Exactly solvable pieces for the mixed-spin (1/2, 1) Heisenberg model on a modulated dice lattice, J = (2/3, 1/2, 1, 1/4)

Spins 1/2 (A and C sites) and 1 (B and D sites) sit on an infinite dice lattice with a periodic pattern of couplings. Its 2D cell has six sites (A, B, C1, C2, D1, D2), and C1(−1,0) is C1 shifted by (−1,0) cells. Each cell's twelve bonds form four symmetry classes:
class 1, J₁ = 2/3: A–C1, A–C2 (making three-site paths)
class 2, J₂ = 1/2: B–C1, B–C1(−1,0), B–C2(0,1), B–C2(−1,1) (making one-dimensional strands)
class 3, J₃ = 1: A–D1, A–D1(1,0), A–D2, A–D2(1,0) (making one-dimensional strands)
class 4, J₄ = 1/4: B–D1, B–D2(0,1) (making three-site paths)
H = Σ J Sᵢ·Sⱼ counts each bond once, with ħ = 1. Bound the ground-state energy per site, e.

Decimal bounds are rounded outwards (lower ones down, upper ones up). Gaps and percentages come from the printed numbers.

Let cₖ be the mean of ⟨S·S⟩ over class k. The classes have 1/3, 2/3, 2/3 and 1/3 bonds per site, so e = (2/9)c₁ + (1/3)c₂ + (2/3)c₃ + (1/12)c₄. An operator inequality on a small piece, averaged over its symmetry copies, constrains c₁, c₂, c₃ and c₄ in any state. Minimizing e under such constraints gives a lower bound. A piece's sites are numbered as listed, and a sum of spins shares its letter with its quantum number.

Single bonds allow −3/4 ≤ c₁ ≤ 1/4 for spins 1/2 and 1/2, −1 ≤ c₂, c₃ ≤ 1/2 for spins 1/2 and 1 and −2 ≤ c₄ ≤ 1 for spins 1 and 1, so e ≥ −4/3, with the optimum c = (−3/4, −1, −1, −2).

Stars.
(a) On the three-arm star {C1, A, B, B(1,0)}, K = S₂+S₃+S₄ and T = S₁+K give S₁·K = (1/2)T(T+1) − (1/2)K(K+1) − 3/8, with minimum −7/4 at (K, T) = (5/2, 2) (next −5/4 at (3/2, 1), then −3/4 at (1/2, 0)). Its bonds 1–2 (class 1) and 1–3, 1–4 (class 2) give c₁ + 2c₂ ≥ −7/4, which the last optimum's −11/4 violates.
(b) On the four-arm star {A, D1, D2, D1(1,0), D2(1,0)}, K = S₂+S₃+S₄+S₅ and T = S₁+K give S₁·K = (1/2)T(T+1) − (1/2)K(K+1) − 3/8, with minimum −5/2 at (K, T) = (4, 7/2) (next −2 at (3, 5/2), then −3/2 at (2, 3/2)). Its four bonds of class 3 give 4c₃ ≥ −5/2, which the last optimum's −4 violates.
(c) On the six-arm star {A, C1, C2, D1, D2, D1(1,0), D2(1,0)}, K = S₂+…+S₇ and T = S₁+K give S₁·K = (1/2)T(T+1) − (1/2)K(K+1) − 3/8, with minimum −3 at (K, T) = (5, 9/2) (next −5/2 at (4, 7/2), then −2 at (3, 5/2)). Its bonds 1–2, 1–3 (class 1) and 1–4, 1–5, 1–6, 1–7 (class 3) give 2c₁ + 4c₃ ≥ −3, which the last optimum's −11/2 violates.
(d) On the six-arm star {B, C1, C1(−1,0), C2(0,1), C2(−1,1), D1, D2(0,1)}, K = S₂+…+S₇ and T = S₁+K give S₁·K = (1/2)T(T+1) − (1/2)K(K+1) − 1, with minimum −5 at (K, T) = (4, 3) (next −4 at (3, 2), then −3 at (2, 1)). Its bonds 1–2, 1–3, 1–4, 1–5 (class 2) and 1–6, 1–7 (class 4) give 4c₂ + 2c₄ ≥ −5, which the last optimum's −8 violates.
By (a), (b), (c) and (d), e = (1/12)(c₁ + 2c₂) + (7/72)(4c₃) + (5/72)(2c₁ + 4c₃) + (1/24)(4c₂ + 2c₄) ≥ −7/48 − 35/144 − 5/24 − 5/24 = −29/36, now at c = (−1/4, −3/4, −5/8, −1).

Complete multipartite pieces.
(e) On the square {A, B, C1, D1} (opposite corners first), K = S₁+S₂, L = S₃+S₄ and T = K+L give K·L = (1/2)T(T+1) − (1/2)L(L+1) − (1/2)K(K+1), with minimum −15/4 at (K, L, T) = (3/2, 3/2, 0) (next −11/4 at (3/2, 3/2, 1)). Its bonds 1–3 (class 1), 2–3 (class 2), 1–4 (class 3) and 2–4 (class 4) give c₁ + c₂ + c₃ + c₄ ≥ −15/4, which the last optimum's −21/8 satisfies.
They gain nothing, as c = (−1/4, −3/4, −5/8, −1) still satisfies all 3 inequalities kept for these pieces. The others are 4c₃ ≥ −3, from equal weights on the square {A, A(1,0), D1(1,0), D2(1,0)} (opposite corners first); and 4c₂ ≥ −3, from equal weights on the square {C1, C2(0,1), B, B(1,0)} (opposite corners first).

Trial states give upper bounds.
Put C1, C2, D1 and D2 down and A and B up in every cell. Then 2 of 2, 4 of 4, 4 of 4 and 2 of 2 bonds are antiparallel, so c = (−1/4, −1/2, −1/2, −1) and e ≤ −23/36 < −0.6388.
On each antiparallel bond, with i up and j down, now apply exp(−2iθ SˣᵢSʸⱼ), and write s = sin θ, u = cos θ. These gates commute, and a partner of spin S shortens a site's mean spin by u^(2S). Summing 2S over a site's partners gives m = 10 (A), 8 (B), 5 (C1, C2) and 4 (D1, D2). With g = uᵐ⁻¹, a gated bond's ⟨S·S⟩ is multiplied by gᵢgⱼ + s(gᵢ + gⱼ):
  c₁ = −(1/4)u¹³ − (1/4)su⁴ − (1/4)su⁹
  c₂ = −(1/2)u¹¹ − (1/2)su⁴ − (1/2)su⁷
  c₃ = −(1/2)u¹² − (1/2)su³ − (1/2)su⁹
  c₄ = −u¹⁰ − su³ − su⁷
At s = 0.16, c ≈ (−0.2848, −0.5826, −0.5761, −1.1784) and e ≤ −0.7397.

Each row keeps the pieces above it, except in the last column. Gaps run from the exact fractions above to the −0.7397 of the gated state, relative to its magnitude.
pieces added | inequalities kept for these pieces (the strongest for each left side) | e ≥ | gap | e ≥ from these and single bonds
single bonds | 8 | −1.3334 | 80% | −1.3334
stars | 16 | −0.8056 | 8.9% | −0.8056
complete multipartite pieces | 3 | −0.8056 | 8.9% | −1.0417
The last column also rests on:
  for complete multipartite pieces, e = (5/36)c₁ + (1/12)(c₁ + c₂ + c₃ + c₄) + (7/48)(4c₃) + (1/16)(4c₂) ≥ −5/48 − 5/16 − 7/16 − 3/16 = −25/24
Of the inequalities kept in all rows together, twelve aren't printed above, as no bound in the table needs them.

So −0.8056 ≤ e ≤ −0.7397. The gated state leaves slack 0.3000 in (a), 0.1956 in (b), 0.1260 in (c) and 0.3128 in (d). Multiplied by 1/12, 7/72, 5/72 and 1/24, that is 38%, 29%, 13% and 20% of the gap of 0.0659. With e ≤ −0.7397, single bonds and the lettered inequalities force −0.589 ≤ c₁ ≤ 0.225; −0.988 ≤ c₂ ≤ −0.354; −0.625 ≤ c₃ ≤ −0.455; −1.791 ≤ c₄ ≤ −0.209.

Varying J₁ alone also uses:
  2c₂ ≥ −3/2, from equal weights on the two-arm star {C1, B, B(1,0)}
  2c₁ + 2c₃ ≥ −2, from equal weights on the four-arm star {A, C1, C2, D1, D2}
The bound is then a broken line:
J₁ | optimal c | e ≥
0 to 5/4 | (−1/4, −3/4, −5/8, −1) | −3/4 − (1/12)J₁
5/4 to 2 | (−1/2, −5/8, −1/2, −5/4) | −31/48 − (1/6)J₁